Bounds on the charge gap of a C₁₂H₁₂ non-Kekulé diradical with one square in the Hubbard model

The molecule is C₁₂H₁₂, with the SMILES [CH2]C(=CC=C)C=C1C(=C)C=C1[CH2]. Its 12 carbons, numbered in that order, have one π orbital each, and the 12 bonds are 1–2–3–4–5, 6–7–8–9, 10–11–12, 2–6, 7–11 and 8–10. The Hamiltonian is H = −t Σ hᵢⱼ + U Σ nᵢ↑nᵢ↓, where hᵢⱼ = Σσ (c†ᵢσ cⱼσ + h.c.) hops along a bond. Here t = 1 and U = 3, so energies are in units of t.

E(N) is the lowest energy of this finite lattice model with N π electrons and any spin. We bound Δ = E(13) + E(11) − 2E(12), the model's ionization energy less its electron affinity.

Bounds are rounded outwards (lower ones down, upper ones up). Differences and percentages come from the printed numbers.

The Hückel levels are ±2.3806, ±1.8839, ±1.2172, ±1, ±0.5495 and 0 (twice), so 12 free electrons leave an open shell, with two in the two orbitals at 0. The graph is bipartite, so particle–hole symmetry gives E(13) = E(11) + 3.

energy | N = 11 | N = 12 | N = 13 | second difference
free electrons | −14.0624 | −14.0624 | −14.0624 | 0.0000
least interaction energy | 0 | 0 | 3 | 3
best determinant found (upper bounds) | −7.526 | −6.779 | −4.526 | 1.506
Lanczos vector (upper bounds) | −8.632 | −7.764 | −5.632 | 1.264

The Lanczos vectors have spins 1/2, 0 and 1/2. To prove Δ > 0, lower bounds on E(11) and E(13) must add up to more than 2×(−7.764) = −15.528. For each N we minimize ⟨H⟩ over moments for which ⟨A†B⟩ is a positive semidefinite matrix and ⟨A†(Σnᵢ − N)⟩ = 0, averaging over the symmetry (8↔11, 9↔12), and verify the dual solution in interval arithmetic. For N = 11 and 13 every multiplet has a member with total Sᶻ = ½, so that is fixed too. Rung 0 draws A and B from 1, cᵢσ, nᵢ, nᵢ↑nᵢ↓, cᵢ↑cᵢ↓ and the spins Sᵢ, and each later rung adds a family, all together with adjoints, spin-rotated images and i ↔ j.

rung | added | most moments | seconds | E(11) ≥ | E(12) ≥ | E(13) ≥ | Δ ≥ | Δ ≤
0 | – | 648 | 2.2 | −14.063 | −14.063 | −11.063 | −9.598 | 13.862
1 | nᵢ↓cᵢ↑ on the 12 atoms | 932 | 3.1 | −9.821 | −8.767 | −6.821 | −1.114 | 3.270
2 | Sᶻᵢcⱼ↑ + S⁻ᵢcⱼ↓ on the 12 bonds | 1898 | 14 | −9.266 | −8.201 | −6.266 | −0.004 | 2.138
3 | Sᶻᵢcₖ↑ + S⁻ᵢcₖ↓ on the 14 pairs i, k two bonds apart | 3816 | 85 | −9.075 | −7.988 | −6.075 | 0.378 | 1.712

Rung 3 is the first to prove Δ > 0. By the last, 12 electrons are favoured over both 11 and 13 for every chemical potential between −7.764 + 9.075 = 1.311 and −6.075 + 7.764 = 1.689. The last brackets on the three energies are 0.443, 0.224 and 0.443 wide, which makes that on Δ 1.334 wide, or 106% of the trial states' |Δ|.

Rung 2 gives these bounds when it is told less about the sector.

rung 2 with | E(11) ≥ | E(12) ≥ | E(13) ≥ | Δ ≥ | Δ ≤
no condition on Sᶻ | −9.313 | −8.201 | −6.313 | −0.098 | 2.138
only ⟨Σnᵢ⟩ = N | −9.313 | −8.201 | −6.313 | −0.098 | 2.138

These are some of the last rung's uncertified moments, with the symmetry-averaged trial states' in brackets.

moment | N = 11 | N = 12 | N = 13
⟨n₁⟩ | 0.917 (0.830) | 1.000 (1.000) | 1.083 (1.170)
⟨n₂⟩ | 0.910 (0.869) | 1.000 (1.000) | 1.090 (1.131)
⟨n₃⟩ | 0.899 (0.755) | 1.000 (1.000) | 1.101 (1.245)
⟨n₄⟩ | 0.930 (0.887) | 1.000 (1.000) | 1.070 (1.113)
⟨n₅⟩ | 0.923 (0.837) | 1.000 (1.000) | 1.077 (1.163)
⟨n₆⟩ | 0.927 (0.971) | 1.000 (1.000) | 1.073 (1.030)
⟨n₇⟩ | 0.923 (0.945) | 1.000 (1.000) | 1.077 (1.055)
Σ⟨nᵢ↑nᵢ↓⟩ | 1.056 (1.204) | 1.395 (1.431) | 2.056 (2.204)

For other values of U rung 2 gives:

U | E(11) | E(12) | E(13) | Δ ≥ | trial Δ | Δ ≤
1 | [−11.991, −11.805] | [−11.641, −11.482] | [−10.991, −10.805] | −0.018 | 0.354 | 0.672
2 | [−10.437, −10.015] | [−9.711, −9.398] | [−8.437, −8.015] | −0.078 | 0.766 | 1.392
4 | [−8.378, −7.578] | [−7.028, −6.508] | [−4.378, −3.578] | 0.260 | 1.860 | 2.900
8 | [−6.348, −5.312] | [−4.300, −3.766] | [1.652, 2.688] | 2.836 | 4.908 | 5.976
16 | [−4.878, −3.853] | [−2.320, −1.975] | [11.122, 12.147] | 10.194 | 12.244 | 12.934